Choosing operators to bound the splitting between two spin states: one O–O σ bond and four lone pairs of dimethyl peroxide with its O2–O3 bond stretched to 1.85 Å

Dimethyl peroxide (C₂H₆O₂, SMILES COOC, with its heavy atoms numbered from the left), with its O2–O3 bond stretched from 1.42 to 1.85 Å. We keep 10 electrons in 7 localized RHF/6-31G orbitals, and freeze the other 24. Filled in the mean field: 1 = sp(O2), 2 = sp(O3), 3 = σ(O2–O3), 4 = p(O2), 5 = p(O3). Empty: 6 = σ*(O2–O3), 7 = outer π(O2–O3). Outer orbitals lie beyond the valence shells.

Let a_p and b_p remove an up and a down electron from orbital p, and E_pq = a_p†a_q + b_p†b_q. Then H = Σ h_pq E_pq + ½ Σ (pq|rs) (E_pq E_rs − δ_qr E_ps) is defined by these rounded integrals, with h_pq = h_qp and (pq|rs) = (qp|rs) = (rs|pq). Any others are set to zero. That can drop small repulsion integrals, apart from their mean field, which we add to h. With that and the rounding, this H is only a model of the active space. Energies are in millihartree.
h11 = −5182, h22 = −5182, h33 = −4930, h44 = −4704, h55 = −4704, h66 = −4830, h77 = −3122, h12 = −15, h13 = −183, h15 = −18, h16 = −227, h17 = −98, h23 = −183, h24 = 18, h26 = 227, h27 = −98, h34 = −2, h35 = 2, h45 = 12, h47 = 510, h57 = −510
(11|11) = 892, (11|22) = 259, (11|33) = 502, (11|44) = 743, (11|55) = 265, (11|66) = 534, (11|77) = 443, (22|22) = 892, (22|33) = 502, (22|44) = 265, (22|55) = 743, (22|66) = 534, (22|77) = 443, (33|33) = 562, (33|44) = 494, (33|55) = 494, (33|66) = 570, (33|77) = 438, (44|44) = 786, (44|55) = 266, (44|66) = 520, (44|77) = 455, (55|55) = 786, (55|66) = 520, (55|77) = 455, (66|66) = 608, (66|77) = 455, (77|77) = 425
(13|13) = 52, (14|14) = 122, (16|16) = 64, (17|17) = 21, (23|23) = 52, (25|25) = 122, (26|26) = 64, (27|27) = 21, (34|34) = 21, (35|35) = 21, (36|36) = 230, (46|46) = 22, (47|47) = 75, (56|56) = 22, (57|57) = 75
(11|17) = 39, (11|26) = −38, (11|36) = 220, (11|47) = −136, (22|16) = 38, (22|27) = 39, (22|36) = −220, (22|57) = 136, (33|13) = 33, (33|16) = 39, (33|23) = 33, (33|26) = −39, (33|47) = −59, (33|57) = 59, (44|17) = 29, (44|23) = 16, (44|26) = −37, (44|36) = 206, (44|47) = −146, (55|13) = 16, (55|16) = 37, (55|27) = 29, (55|36) = −206, (55|57) = 146, (66|13) = 21, (66|16) = 32, (66|17) = 15, (66|23) = 21, (66|26) = −32, (66|27) = 15, (66|47) = −78, (66|57) = 78, (77|14) = −16, (77|16) = 19, (77|25) = 16, (77|26) = −19, (77|47) = −51, (77|57) = 51
(13|16) = 56, (14|17) = −25, (17|36) = 16, (17|47) = −16, (23|26) = −56, (25|27) = 25, (27|36) = −16, (27|57) = 16, (34|46) = 21, (35|56) = −21, (36|47) = −63, (36|57) = −63

Let E₁ be the lowest energy of this finite-basis H for 10 electrons with total spin 0 (sector 1), and E₂ that for 10 electrons with total spin 1 (sector 2), in the same orbitals. To bound E₂ − E₁ we need both energies from both sides. ⟨H⟩ is linear in the moments γ_pq = ⟨E_pq⟩ and Γ(pq|rs) = ⟨E_pq E_rs⟩ − δ_qr γ_ps, the spin-free one- and two-electron reduced density matrices (RDMs). As H is real, we can take the state to be real, with γ_pq = γ_qp and Γ(pq|rs) = Γ(rs|pq) = Γ(qp|sr). Minimizing ⟨H⟩ over all values of the moments that meet a chosen set of necessary conditions is a semidefinite program, and gives a lower bound (the variational 2-RDM method, or bootstrap).

Our operators are the excitations E_pq, the triplet excitations M_pq = √6 b_p†a_q, the singlet pairs S_pq = b_q a_p + b_p a_q, the triplet pairs T_pq = √6 a_q a_p, the hole pairs S† and T†, and c_p = √2 a_p and c†. The square roots only clear fractions. Averaging a state over all directions of its spin leaves γ and Γ unchanged, so we always do so, for trial states too. Then γ and Γ determine the averages of our operators' products. Normal ordering gives
⟨E_pq†E_rs⟩ = δ_pr γ_qs + Γ(qp|rs)
⟨M_pq†M_rs⟩ = 3δ_pr γ_qs − Γ(qp|rs) − 2Γ(qs|rp)
⟨S_pq†S_rs⟩ = Γ(pr|qs) + Γ(ps|qr)
⟨T_pq†T_rs⟩ = Γ(pr|qs) − Γ(ps|qr)
For holes, add 2δ_pq w_rs + 2δ_rs w_pq − δ_ps w_rq − δ_rq w_ps to each Γ(pq|rs), where w = δ − γ.

The N-representability conditions that we impose are:
- Sum rules, two for the number of electrons and one for the total spin: in sector 1, Σ γ_pp = 10, Σ_r Γ(pq|rr) = 9γ_pq and Σ_r Γ(pr|rq) = −3γ_pq, and in sector 2, Σ γ_pp = 10, Σ_r Γ(pq|rr) = 9γ_pq and Σ Γ(pq|qp) = −34.
- Box bounds: 0 ≤ γ_pp ≤ 2, 0 ≤ Γ(pp|qq) ≤ 4, and any other γ is within ±1 and Γ within ±2.
- ⟨A†A⟩ ≥ 0 for each single operator A above.
- The square O†O has ⟨O†O⟩ ≥ 0 for every real combination O of the operators in a chosen basis, so that their moment matrix ⟨A†B⟩ is positive semidefinite. It has a block for each type of operator, and the constant 1 counts as type E. Complete blocks give the P (S, T), Q (S†, T†) and G (E, M) conditions.

This H is small enough to diagonalize, so we do that first. To make a trial state for each sector, we take the main kets of its exact lowest state, and optimize and round their amplitudes. Each trial state, which we don't normalize, gives an upper bound. In its kets, pq creates the singlet pair a_p†b_q† + a_q†b_p†, pp creates a_p†b_p†, and a lone p creates a_p†.
ψ₁ = 500|11 22 33 44 55⟩ − 155|11 22 44 55 66⟩ − 19|11 23 44 55 66⟩ − 19|13 22 44 55 66⟩ − 16|11 33 44 55 66⟩ − 16|22 33 44 55 66⟩ − 12|11 22 33 44 77⟩ − 12|11 22 33 55 77⟩ + 11|11 22 36 44 57⟩ + 11|11 22 36 47 55⟩ − 8|11 22 33 44 66⟩ − 8|11 22 33 55 66⟩ − 7|11 26 33 44 55⟩ + 7|16 22 33 44 55⟩ + 5|11 22 44 66 77⟩ + 5|11 22 55 66 77⟩ − 4|11 22 33 44 57⟩ + 4|11 22 33 47 55⟩ + 2|11 25 33 44 77⟩ + 2|11 27 36 44 55⟩ + 2|11 27 44 55 66⟩ − 2|11 33 44 55 77⟩ + 2|12 33 44 55 66⟩ − 2|14 22 33 55 77⟩ − 2|17 22 36 44 55⟩ + 2|17 22 44 55 66⟩ − 2|22 33 44 55 77⟩
Its energy is U₁ ≈ −28225.922, and its correlation energy, counted from its first ket, is 92. The orbitals hold 2.00, 2.00, 1.82, 2.00, 2.00, 0.19 and 0.01 electrons, each rounded separately.

ψ₂ = 100|11 22 33 44 5 6⟩ + 100|11 22 33 55 4 6⟩ − 42|11 22 44 66 3 5⟩ + 42|11 22 55 66 3 4⟩ − 8|11 33 55 66 2 4⟩ + 8|22 33 44 66 1 5⟩ + 7|11 33 44 66 2 5⟩ − 7|22 33 55 66 1 4⟩ + 4|11 22 33 47 5 6⟩ − 4|11 22 33 57 4 6⟩ + 4|11 33 44 55 2 6⟩ − 4|22 33 44 55 1 6⟩ − 3|11 22 33 77 4 6⟩ − 3|11 22 33 77 5 6⟩ − 2|11 22 33 44 6 7⟩ + 2|11 22 33 55 6 7⟩ + 2|11 22 44 66 3 7⟩ + 2|11 22 55 66 3 7⟩ − |11 22 45 66 3 7⟩ − |11 22 66 77 3 4⟩ + |11 22 66 77 3 5⟩ + |11 25 33 77 4 6⟩ + |11 27 44 66 3 5⟩ − |11 33 44 55 6 7⟩ − |14 22 33 77 5 6⟩ − |17 22 55 66 3 4⟩ + |22 33 44 55 6 7⟩
Its energy is U₂ ≈ −28113.512. The orbitals hold 1.99, 1.99, 1.85, 1.50, 1.50, 1.16 and 0.01 electrons. We also solve each sector with complete blocks beforehand, and use those bounds and the exact energies to decide when to stop.

Each sector's gap is its U minus its lower bound, a gain is a rise of that bound, and the window on E₂ − E₁ is the sum of the two gaps. We use one basis for both sectors. We start with the operators that come nearest to annihilating ψ₁:
Block E: all but the constant, E11, E22, E31, E32, E33, E34, E35, E36, E44, E55, E61, E62, E63, E64, E65, E71, E72, E73, E74, E75 and E76
Block M: all but M31, M32, M34, M35, M36, M61, M62, M63, M64, M65, M71, M72, M73, M74, M75 and M76
Block S: S16, S17, S26, S27, S36, S37, S46, S47, S56, S57, S66, S67, S77
Block S†: all but S33†, S37†, S66†, S67† and S77†
Block T: T16, T17, T26, T27, T36, T37, T47, T57, T67
Block T†: all but T37† and T67†
Block c: c6, c7
Block c†: c1†, c2†, c4†, c5†
The bounds are then −30930 and −30941.

At each step we look for single operators or groups of up to three that would rule out either sector's minimizer, and shortlist them by cheap estimates that use the trial states. We try each candidate by solving both sectors again, and keep the one that narrows the window most per operator. Those that we show or work through are picked afterwards: the winner, the best for each sector alone, and a sample that favours the better ones. We give each with the lowest eigenvalue that its block would have at each sector's minimizer. It can gain only where that is negative. Choices are made before rounding, and ties or very near ties are broken arbitrarily. Gains, losses and computed bounds follow from the rounded gaps, so a very small gain or loss shows as zero. Moments, matrix entries, weights and other diagnostics are each rounded from unrounded values, so they can disagree in the last digits, or show as zero when small. Numbers are computed in floating point unless they are called proved. Proved bounds are rounded outwards, and their differences come from the printed numbers. By the minimizer we mean the optimal moments, taken near their analytic centre if they aren't unique.

Step 1. The gaps are 2704 and 2827. We try 20 candidates, and show 4.
The minimizer in sector 2 has Γ(17|36) = −2 (−0.01 in ψ₂; coefficient 32 in ⟨H⟩, counting every term with this moment), Γ(27|36) = 2 (0.01 in ψ₂; coefficient −32 in ⟨H⟩), γ33 = 1.83, γ77 = 0.09, Γ(17|71) = −0.08, Γ(17|72) = 0.00, Γ(27|72) = −0.08 and Γ(36|63) = −1.08. For O = E63 + 0.8 E17 − 0.8 E27,
⟨O†O⟩ = [γ33 + Γ(36|63)] + 0.64[γ77 + Γ(17|71)] + 0.64[γ77 + Γ(27|72)] + 1.6Γ(17|36) − 1.6Γ(27|36) − 1.28Γ(17|72) = 0.75 + 0.01 + 0.01 − 3.20 − 3.20 + 0.00 = −5.63, against 0.82 in ψ₂.
add | eigenvalue in sector 1 | in sector 2 | gain in sector 1 | in sector 2
E63 | −3.9 | −3.9 | 602 | 589
M74 | −8.5 | −8.3 | 207 | 206
M75 | −8.5 | −8.3 | 207 | 206
S33† | −8.0 | −8.0 | 305 | 304
We keep E63, which moves an electron from σ(O2–O3) to σ*(O2–O3).

The dual solution is a certificate: it writes ⟨H⟩ as the bound plus nonnegative terms, such as weighted squares. A term's slack is its value in ψ, so the slacks add up to the gap and show where the bound, or ψ, falls short. In a tight certificate, an operator's square can therefore have a large weight only if the operator nearly annihilates ψ. A certificate's split into squares isn't unique, so squares that we quote in different places can come from different splits.

Step 2. The gaps are 2102 and 2238. We try 20 candidates, and show 8.
The minimizer in sector 2 has Γ(36|74) = 2 (−0.02 in ψ₂; coefficient −126 in ⟨H⟩), Γ(36|36) = −2 (0.00 in ψ₂; coefficient 230 in ⟨H⟩), γ33 = 1.88, γ66 = 1.16, γ77 = 0.14, Γ(36|47) = 0.28, Γ(36|63) = −1.05 and Γ(47|74) = 0.01. For O = E36 − 0.8 E47 + 0.6 E63,
⟨O†O⟩ = [γ66 + Γ(36|63)] + 0.64[γ77 + Γ(47|74)] + 0.36[γ33 + Γ(36|63)] − 1.6Γ(36|74) + 1.2Γ(36|36) − 0.96Γ(36|47) = 0.11 + 0.10 + 0.30 − 3.20 − 2.40 − 0.27 = −5.36, against 0.48 in ψ₂.
add | eigenvalue 1 | eigenvalue 2 | gain 1 | gain 2
E36 | −3.4 | −3.5 | 914 | 948
E74 | −3.2 | −3.2 | 277 | 348
M74 | −8.5 | −8.5 | 203 | 200
S33† | −8.0 | −8.0 | 305 | 304
S33†, S66† | −13 | −13 | 1052 | 1110
S66† | −8.0 | −8.0 | 346 | 345
S77† | −8.8 | −8.8 | 488 | 489
T46 | −3.0 | −2.9 | 200 | 208
We keep E36, which moves an electron from σ*(O2–O3) to σ(O2–O3). The new certificate in sector 2 has E36 in the square of E36 + 0.57 E63 − 0.31 E47 − 0.31 E57 + …, with weight 202, and its cross terms with E36 supply all of the coefficient 230 of Γ(36|36) in ⟨H⟩.

Step 3. The gaps are 1188 and 1290. We try 20 candidates, and show 9.
The minimizer in sector 2 has Γ(17|17) = −2 (0.00 in ψ₂; coefficient 21 in ⟨H⟩), Γ(27|27) = −2 (0.00 in ψ₂; coefficient 21 in ⟨H⟩), γ11 = 1.99, γ22 = 1.99, γ77 = 0.06, Γ(11|11) = 1.98, Γ(12|12) = 0.00, Γ(22|22) = 1.98 and Γ(77|77) = 0.05. For O = S11† + S22† + S77†,
⟨O†O⟩ = [4 − 4γ11 + 2Γ(11|11)] + [4 − 4γ22 + 2Γ(22|22)] + [4 − 4γ77 + 2Γ(77|77)] + 4Γ(12|12) + 4Γ(17|17) + 4Γ(27|27) = 0.00 + 0.00 + 3.86 + 0.00 − 8.00 − 8.00 = −12.14, against 4.0 in ψ₂.
add | eigenvalue 1 | eigenvalue 2 | gain 1 | gain 2
E31 | −1.9 | −1.9 | 104 | 105
M61 | −5.1 | −5.7 | 122 | 125
M71 | −8.1 | −7.9 | 107 | 104
S11, S44, S55 | −8.2 | −8.6 | 464 | 460
S22, S44, S55 | −8.2 | −8.6 | 464 | 460
S44 | −4.4 | −4.9 | 157 | 151
S33† | −8.0 | −8.0 | 297 | 295
S66† | −7.1 | −8.0 | 341 | 350
S77† | −8.7 | −8.7 | 491 | 488
We keep S77†, which puts a singlet pair into outer π(O2–O3). The new certificate in sector 1 has S77† in the square of S44† + S55† − 0.43 S14† + 0.29 S77† + …, with weight 65, and its cross terms with S77† supply all of the coefficient 75 of Γ(57|57) in ⟨H⟩.

Step 4. The gaps are 697 and 802. We try 22 candidates, and show 6.
Sector 1. The off-diagonal moments that lower the minimizer's energy most, relative to ψ₁, are Γ(11|47) = 0.69 (0.03 in ψ₁; coefficient −272 in ⟨H⟩), Γ(22|57) = −0.69 (−0.03 in ψ₁; coefficient 272 in ⟨H⟩) and Γ(36|63) = −0.60 (−0.01 in ψ₁; coefficient 230 in ⟨H⟩).
The minimizer in sector 2 has Γ(26|26) = −2 (0.00 in ψ₂; coefficient 64 in ⟨H⟩), γ22 = 1.99, γ66 = 1.27 and Γ(26|62) = −1.25. For O = E26 + 0.8 E62,
⟨O†O⟩ = [γ66 + Γ(26|62)] + 0.64[γ22 + Γ(26|62)] + 1.6Γ(26|26) = 0.02 + 0.47 − 3.20 = −2.71, against 0.54 in ψ₂.
add | eigenvalue 1 | eigenvalue 2 | gain 1 | gain 2
E62 | −1.5 | −1.7 | 117 | 123
S11 | −1.8 | −1.7 | 59 | 57
S11, S44, S55 | −5.0 | −5.3 | 154 | 157
S11, S55 | −3.7 | −3.9 | 103 | 101
S22, S33, S44 | −6.1 | −6.1 | 238 | 228
S66† | −7.3 | −8.0 | 342 | 351
We keep S66†, which puts a singlet pair into σ*(O2–O3).

Step 5. The gaps are 355 and 451. We try 21 candidates, and show 5.
Sector 1. Slack in each block or other part of the certificate, leaving out any that rounds to zero: box bounds 294, single operators 22, E 18, M 2, S 1, S† 16, T† 2.
Sector 2. Terms with most slack, taking at most one from each block: 52(2 + Γ(13|13)) has 104; 52(2 + Γ(23|23)) has 104; the square of E36 + 0.71 E63 − 0.54 E47 − 0.54 E57 + … with weight 164 has 86.
The minimizer in sector 2 has Γ(13|13) = −2 (0.00 in ψ₂; coefficient 52 in ⟨H⟩). For A = S11† and B = S33†,
⟨A†A⟩ = 4 − 4γ11 + 2Γ(11|11) = 0.00
⟨A†B⟩ = 2Γ(13|13) = −4, ⟨B†B⟩ = 4 − 4γ33 + 2Γ(33|33) = 0
So O = A + B has ⟨O†O⟩ = −8.0, against less than 0.01 in ψ₂.
add | eigenvalue 1 | eigenvalue 2 | gain 1 | gain 2
E33 | −0.21 | −0.47 | 6 | 9
M31 | −5.7 | −5.7 | 104 | 103
M35 | −5.6 | −5.0 | 42 | 36
S33, S44, S55 | −2.9 | −3.5 | 59 | 69
S33† | −8.1 | −8.0 | 330 | 342
We keep S33†, which puts a singlet pair into σ(O2–O3). Since S33† puts an electron into the nearly full σ(O2–O3), it nearly annihilates ψ₂, and its square averages to about 0 there. The new certificate in sector 2 has S33† in the square of S33† + 0.27 S66† + 0.22 S13† + 0.08 S22† + …, with weight 155, and its cross terms with S33† supply all of the coefficient 52 of Γ(23|23) in ⟨H⟩.

Step 6. The gaps are 24.81 and 109.1. We try 21 candidates, and show 10.
The minimizer in sector 2 has Γ(22|57) = −0.88 (−0.08 in ψ₂; coefficient 272 in ⟨H⟩), Γ(22|47) = 0.88 (0.08 in ψ₂; coefficient 0 in ⟨H⟩), γ22 = 1.99, γ77 = 0.11, Γ(22|22) = 1.99, Γ(47|74) = −0.01, Γ(47|75) = 0.02 and Γ(57|75) = −0.01. For O = E47 − E57 − 0.4 E22,
⟨O†O⟩ = [γ77 + Γ(47|74)] + [γ77 + Γ(57|75)] + 0.16[γ22 + Γ(22|22)] − 2Γ(47|75) − 0.8Γ(22|47) + 0.8Γ(22|57) = 0.10 + 0.10 + 0.64 − 0.04 − 0.70 − 0.70 = −0.60, against 0.51 in ψ₂.
add | eigenvalue 1 | eigenvalue 2 | gain 1 | gain 2
E22 | −0.014 | −0.52 | 0.67 | 7.9
E33 | −0.013 | −0.53 | 0.71 | 8.0
E44 | −0.014 | −0.61 | 0.67 | 9.7
E74 | −0.040 | −0.22 | 5.37 | 18.1
E75 | −0.040 | −0.22 | 5.37 | 18.1
S45 | −0.010 | −0.27 | 0.04 | 4.9
S55 | −0.063 | −0.52 | 0.90 | 2.5
T45 | −0.027 | −0.53 | 0.63 | 8.5
T37† | −0.053 | −0.13 | 0.86 | 1.9
c4, c5 | 0.014 | −0.12 | 0.00 | 3.3
We keep E74, which moves an electron from p(O2) to outer π(O2–O3).

Step 7. The gaps are 19.44 and 91.0. We try 25 candidates, and show 10.
Sector 1. Terms with most slack: the square of S55† + 0.48 S44† + 0.4 S25† − 0.26 S14† + … with weight 113 has 7.6; the square of E57 + 0.85 E47 − 0.45 E36 − 0.31 E63 + … with weight 214 has 3.9.
The minimizer in sector 1 has Γ(66|77) = 0.040 (0.00 in ψ₁), Γ(67|67) = 0.044 (0.00 in ψ₁; coefficient 0 in ⟨H⟩), γ66 = 0.24, γ77 = 0.021 and Γ(67|76) = −0.020. For O = M67 + 0.2 M76,
⟨O†O⟩ = [3γ77 − 2Γ(66|77) − Γ(67|76)] + 0.04[3γ66 − 2Γ(66|77) − Γ(67|76)] − 1.2Γ(67|67) = 0.003 + 0.026 − 0.053 = −0.024, against 0.033 in ψ₁.
add | eigenvalue 1 | eigenvalue 2 | gain 1 | gain 2
1 | −0.0069 | −0.10 | 0.30 | 0.4
E11 | −0.0069 | −0.14 | 0.30 | 0.4
E44, E55, E75 | −0.049 | −0.37 | 8.33 | 73.1
E55 | −0.0079 | −0.23 | 0.31 | 1.6
E64 | −0.00048 | −0.043 | 0.02 | 0.3
E75 | −0.039 | −0.066 | 5.44 | 7.2
M74 | −0.027 | −0.057 | 0.64 | 0.5
M75 | −0.074 | −0.14 | 2.49 | 1.5
M76 | −0.025 | −0.010 | 0.14 | 0.1
S33, S44, S55 | −0.087 | −0.14 | 2.41 | 0.9
We keep E44, E55 and E75.

Step 8. The gaps are 11.11 and 17.92. We try 23 candidates, and show 9.
The minimizer in sector 1 has Γ(34|76) = 0.06 (0.01 in ψ₁; coefficient 0 in ⟨H⟩) and Γ(33|66) = 0.07 (0.02 in ψ₁). For A = M47, B = M36 and C = M63,
⟨A†A⟩ = 3γ77 − 2Γ(44|77) − Γ(47|74) = 0.007
⟨A†B⟩ = −2Γ(34|76) − Γ(36|74) = −0.088, ⟨B†B⟩ = 3γ66 − 2Γ(33|66) − Γ(36|63) = 0.55
⟨A†C⟩ = −Γ(36|47) − 2Γ(37|46) = −0.12, ⟨B†C⟩ = −3Γ(36|36) = 1.66, ⟨C†C⟩ = 3γ33 − 2Γ(33|66) − Γ(36|63) = 5.34
So O = A + 0.7B − 0.2C has ⟨O†O⟩ = −0.050, against 0.013 in ψ₁.
add | eigenvalue 1 | eigenvalue 2 | gain 1 | gain 2
E22 | −0.0021 | −0.052 | 0.36 | 5.51
E32 | −0.024 | −0.062 | 0.52 | 1.53
E33 | −0.0027 | −0.14 | 0.26 | 5.95
E35 | −0.023 | −0.058 | 0.09 | 0.51
E76 | −0.029 | −0.024 | 0.01 | 0.04
M34 | −0.032 | −0.21 | 0.10 | 0.70
M36, M63 | −0.086 | −0.0033 | 0.00 | 0.00
S44 | −0.011 | −0.00068 | 0.49 | 0.00
T37† | −0.061 | −0.18 | 0.66 | 4.89
We keep E33, which counts the electrons in σ(O2–O3). To see why E44 and E33 go together, note that E44|11 22 33 44 5 6⟩ = E33|11 22 33 44 5 6⟩. So this ket of ψ₂ is annihilated by E44 − E33. Its square averages to 0.50 in ψ₂, against 2.5 for E44 alone. The new certificate in sector 2 has E33 in the square of E13 + E23 + 0.78 E16 + 0.54 E33 + …, with weight 32, and its cross terms with E33 supply 34 of the coefficient 66 of Γ(13|33) in ⟨H⟩.

Step 9. The gaps are 10.85 and 11.97. We try 25 candidates, and show 9.
Sector 2. Terms with most slack: the square of E47 + E57 − 0.81 E36 − 0.64 E44 + … with weight 124 has 3.6; the square of S44† + S55† + 0.75 S11† + 0.75 S22† + … with weight 61 has 3.0.
Sector 2. Off the diagonal, the energy is lowered most by Γ(11|47) = 0.12 (0.08 in ψ₂; coefficient −272 in ⟨H⟩), Γ(22|57) = −0.12 (−0.08 in ψ₂; coefficient 272 in ⟨H⟩) and γ13 = 0.053 (0.026 in ψ₂; coefficient −366 in ⟨H⟩).
The minimizer in sector 1 has Γ(37|73) = −0.011 (−0.004 in ψ₁; coefficient 0 in ⟨H⟩). For A = E37 and B = E73,
⟨A†A⟩ = γ77 + Γ(37|73) = 0.00057
⟨A†B⟩ = Γ(37|37) = 0.0380, ⟨B†B⟩ = γ33 + Γ(37|73) = 1.81
So O = A − 0.02B has ⟨O†O⟩ = −0.00023, against 0.0030 in ψ₁.
add | eigenvalue 1 | eigenvalue 2 | gain 1 | gain 2
E11 | −0.0017 | −0.0036 | 0.24 | 0.53
E31 | −0.016 | −0.012 | 0.46 | 0.21
E73 | −0.00074 | −0.00047 | 0.05 | 0.00
M34 | −0.026 | −0.047 | 0.06 | 0.00
M76 | −0.00082 | −0.0011 | 0.00 | 0.02
S33 | −0.012 | −0.000017 | 0.06 | 0.00
S44, S45 | −0.012 | −0.0065 | 0.55 | 0.06
S44, S55 | −0.021 | −0.018 | 1.12 | 0.22
S45 | −0.0011 | −0.0036 | 0.04 | 0.06
We keep E11, which counts the electrons in sp(O2). Note that E55|11 22 33 55 4 6⟩ = E11|11 22 33 55 4 6⟩. So this ket of ψ₂ is annihilated by E55 − E11. Its square averages to 0.50 in ψ₂, against 2.5 for E55 alone. The new certificate in sector 2 has E11 in the square of E36 − 0.82 E57 − 0.77 E23 − 0.59 E55 + 0.5 E11 + …, with weight 79.

Step 10. The gaps are 10.61 and 11.44. We try 26 candidates, and show 9.
The minimizer in sector 1 has Γ(13|67) = −0.05 (0.00 in ψ₁; coefficient 0 in ⟨H⟩) and Γ(23|67) = 0.04 (0.00 in ψ₁; coefficient 0 in ⟨H⟩). For A = M17, B = M27 and C = M36,
⟨A†A⟩ = 3γ77 − 2Γ(11|77) − Γ(17|71) = 0.004
⟨A†B⟩ = −2Γ(12|77) − Γ(17|72) = 0.002, ⟨B†B⟩ = 3γ77 − 2Γ(22|77) − Γ(27|72) = 0.006
⟨A†C⟩ = −2Γ(13|67) − Γ(17|63) = 0.086, ⟨B†C⟩ = −2Γ(23|67) − Γ(27|63) = −0.07, ⟨C†C⟩ = 3γ66 − 2Γ(33|66) − Γ(36|63) = 0.54
So O = A − 0.8B − 0.2C has ⟨O†O⟩ = −0.031, against 0.022 in ψ₁.
add | eigenvalue 1 | eigenvalue 2 | gain 1 | gain 2
1 | −0.00054 | −0.00082 | 0.49 | 0.76
E22 | −0.0025 | −0.0048 | 0.49 | 0.76
E31 | −0.027 | −0.015 | 0.47 | 0.26
M36 | −0.039 | −0.024 | 0.00 | 0.00
M76 | −0.0016 | −0.0012 | 0.01 | 0.02
S44, S55 | −0.021 | −0.020 | 1.32 | 0.31
S45 | −0.0013 | −0.0036 | 0.06 | 0.08
S55 | −0.010 | −0.0073 | 0.56 | 0.02
T45 | 0.0014 | −0.0025 | 0.00 | 0.04
We keep the constant.

Step 11. The gaps are 10.12 and 10.68. We try 27 candidates, and show 10.
Sector 1. Terms with most slack: the square of E36 − 0.79 E47 − 0.79 E57 − 3.56 + … with weight 174 has 2.5; the square of S44† + S55† + 0.75 S11† + 0.75 S22† + … with weight 56 has 1.6.
The minimizer in sector 1 has Γ(47|47) = −0.104 (−0.05 in ψ₁; coefficient 75 in ⟨H⟩), Γ(77|77) = 0.0003 (0.0026 in ψ₁) and Γ(44|44) = 1.98. For O = S77 + 0.05 S44,
⟨O†O⟩ = 2Γ(77|77) + 0.005Γ(44|44) + 0.2Γ(47|47) = 0.0006 + 0.0099 − 0.0208 = −0.0103, against 0.0054 in ψ₁.
add | eigenvalue 1 | eigenvalue 2 | gain 1 | gain 2
E62 | −0.0036 | −0.00093 | 0.36 | 0.25
E64 | −0.000076 | −0.014 | 0.01 | 0.02
M34, M35 | −0.040 | −0.071 | 0.16 | 0.01
S25, S44, S55 | −0.022 | −0.023 | 1.77 | 0.59
S33 | −0.012 | −0.000065 | 0.08 | 0.00
S44 | −0.011 | −0.0071 | 0.75 | 0.03
S44, S45, S55 | −0.023 | −0.032 | 1.99 | 0.68
S44, S55 | −0.021 | −0.021 | 1.68 | 0.49
S37† | −0.027 | −0.063 | 0.07 | 0.02
T37† | −0.027 | −0.017 | 0.52 | 0.04
We keep S44 and S55. Note that S77|11 22 33 55 77⟩ = S44|11 22 33 44 55⟩. These kets have amplitudes −12 and 500 in ψ₁, so they cancel in S77 + 0.024 S44. Its square averages to 0.0028 in ψ₁, against 0.0052 for S77 alone. The new certificate in sector 1 has S44 in the square of S77 − 0.07 S17 − 0.07 S27 + 0.04 S44 + …, with weight 131, and its cross terms with S44 supply 20 of the coefficient 75 of Γ(47|47) in ⟨H⟩.

Step 12. The gaps are 8.44 and 10.19. We try 22 candidates, and show 6.
Sector 1. Slack by part: E 5.5, M 0.5, S 0.3, S† 1.6, T† 0.5.
Sector 1. Off the diagonal, the energy is lowered most by Γ(36|47) = 0.113 (0.080 in ψ₁; coefficient −126 in ⟨H⟩), Γ(36|57) = 0.113 (0.080 in ψ₁; coefficient −126 in ⟨H⟩) and Γ(36|63) = −0.025 (−0.007 in ψ₁; coefficient 230 in ⟨H⟩).
Sector 2. Slack by part: E 5.3, M 0.6, S 0.8, S† 3.2, T 0.2, T† 0.1.
The minimizer in sector 2 has Γ(47|75) = 0.0040 (0.0018 in ψ₂; coefficient 0 in ⟨H⟩) and Γ(47|74) = 0.0036 (0.0008 in ψ₂; coefficient 75 in ⟨H⟩). For A = T47, B = T57 and C = T45,
⟨A†A⟩ = Γ(44|77) − Γ(47|74) = 0.0039
⟨A†B⟩ = Γ(45|77) − Γ(47|75) = −0.0024, ⟨B†B⟩ = Γ(55|77) − Γ(57|75) = 0.0039
⟨A†C⟩ = Γ(44|57) − Γ(45|74) = −0.062, ⟨B†C⟩ = Γ(45|57) − Γ(47|55) = −0.062, ⟨C†C⟩ = Γ(44|55) − Γ(45|54) = 3.17
So O = A + B + 0.04C has ⟨O†O⟩ = −0.0018, against 0.0084 in ψ₂.
add | eigenvalue 1 | eigenvalue 2 | gain 1 | gain 2
E31 | −0.018 | −0.0085 | 0.32 | 0.17
E32 | −0.016 | −0.0067 | 0.32 | 0.17
E61 | −0.0058 | −0.0016 | 0.49 | 0.28
E62 | −0.0059 | −0.0016 | 0.49 | 0.28
S45 | −0.0033 | −0.0043 | 0.31 | 0.19
T45 | 0.0022 | −0.0023 | 0.00 | 0.12
We keep E61, which moves an electron from sp(O2) to σ*(O2–O3).

Step 13. The gaps are 7.95 and 9.91. We try 25 candidates, and show 8.
The minimizer in sector 1 has Γ(34|76) = 0.036 (0.013 in ψ₁; coefficient 0 in ⟨H⟩) and Γ(67|76) = −0.011 (−0.002 in ψ₁; coefficient 0 in ⟨H⟩). For A = E67 and B = E34,
⟨A†A⟩ = γ77 + Γ(67|76) = 0.0005
⟨A†B⟩ = Γ(34|76) = 0.036, ⟨B†B⟩ = γ44 + Γ(34|43) = 0.18
So O = A − 0.2B has ⟨O†O⟩ = −0.0067, against 0.0062 in ψ₁.
add | eigenvalue 1 | eigenvalue 2 | gain 1 | gain 2
E32 | −0.021 | −0.0068 | 0.35 | 0.19
E34 | −0.011 | −0.0094 | 0.09 | 0.01
E62 | −0.0046 | −0.0020 | 0.43 | 0.30
E76 | −0.014 | −0.0040 | 0.02 | 0.02
M34 | −0.019 | −0.014 | 0.03 | 0.00
M36 | −0.023 | −0.0076 | 0.00 | 0.00
S11 | −0.00084 | −0.0018 | 0.07 | 0.09
S22, S25 | −0.0028 | −0.0039 | 0.20 | 0.20
We keep E62, which moves an electron from sp(O3) to σ*(O2–O3).

Step 14. The gaps are 7.52 and 9.61. We try 22 candidates, and show 10.
The minimizer in sector 1 has γ66 = 0.205 (0.193 in ψ₁). For A = T46†, B = T56† and C = T37†,
⟨A†A⟩ = 6 − 3γ44 − 3γ66 + Γ(44|66) − Γ(46|64) = 0.003
⟨A†B⟩ = −3γ45 + Γ(45|66) − Γ(46|65) = 0.002, ⟨B†B⟩ = 6 − 3γ55 − 3γ66 + Γ(55|66) − Γ(56|65) = 0.003
⟨A†C⟩ = Γ(34|76) − Γ(36|74) = 0.060, ⟨B†C⟩ = Γ(35|76) − Γ(36|75) = 0.060, ⟨C†C⟩ = 6 − 3γ33 − 3γ77 + Γ(33|77) − Γ(37|73) = 0.54
So O = A + B − 0.2C has ⟨O†O⟩ = −0.016, against 0.0066 in ψ₁.
add | eigenvalue 1 | eigenvalue 2 | gain 1 | gain 2
E31 | −0.019 | −0.010 | 0.35 | 0.17
E71 | −0.0012 | −0.0014 | 0.26 | 0.24
M34 | −0.023 | −0.018 | 0.02 | 0.00
M35 | −0.023 | −0.018 | 0.02 | 0.00
M73 | −0.0055 | −0.0010 | 0.01 | 0.01
M76 | −0.0020 | −0.000010 | 0.01 | 0.00
S11 | −0.00095 | −0.0018 | 0.08 | 0.10
S14, S22, S25 | −0.0040 | −0.0061 | 0.33 | 0.36
T45 | 0.0024 | −0.0023 | 0.00 | 0.11
T37† | −0.031 | −0.017 | 0.49 | 0.04
We keep T37†, which puts a triplet pair into σ(O2–O3) and outer π(O2–O3).

With 17 operators added, the gaps are 7.03 and 9.57. We stop here to keep the program small. Complete blocks would leave 4.03 and 6.20.

The sum-of-squares certificate for the conditions that we chose, rounded to rational numbers and verified in exact arithmetic, proves E₁ ≥ −28232.96. These are some of its main squares:
weight | operator | slack
328 | E47 − 0.43 E44 − 0.35 E11 + 1.84 + … | 0.9
305 | E57 − 0.29 E44 − 0.27 E11 + 1.22 + … | 0.9
234 | E36 + 0.33 E44 + 0.29 E63 − 1.01 + … | 0.9
226 | S11† − 0.21 S13† + 0.14 S44† + 0.13 S22† + … | 0.3
Since E47 puts an electron into the nearly full p(O2), it nearly annihilates ψ₁, and its square averages to only 0.0050 there.

The sum-of-squares certificate for the conditions that we chose, rounded to rational numbers and verified in exact arithmetic, proves E₂ ≥ −28123.09. These are some of its main squares:
weight | operator | slack
298 | E36 + 0.72 E44 + 0.56 E11 − 2.82 + … | 1.3
237 | E57 − 0.31 E44 − 0.31 E11 + 1.47 + … | 1.2
229 | E47 − 0.33 E44 + 0.27 E24 + 1.37 + … | 1.0
65 | S77 − 0.25 S47 + 0.25 S57 − 0.1 S17 + … | 0.7

With the trial states, we have proved −28232.96 ≤ E₁ ≤ −28225.92 and −28123.09 ≤ E₂ ≤ −28113.51, and so 102.83 ≤ E₂ − E₁ ≤ 119.45. In particular, sector 1 is the lower. This holds for this rounded H, and is not a bound for the real molecule. Our earlier diagonalization gave E₂ − E₁ ≈ 112.06.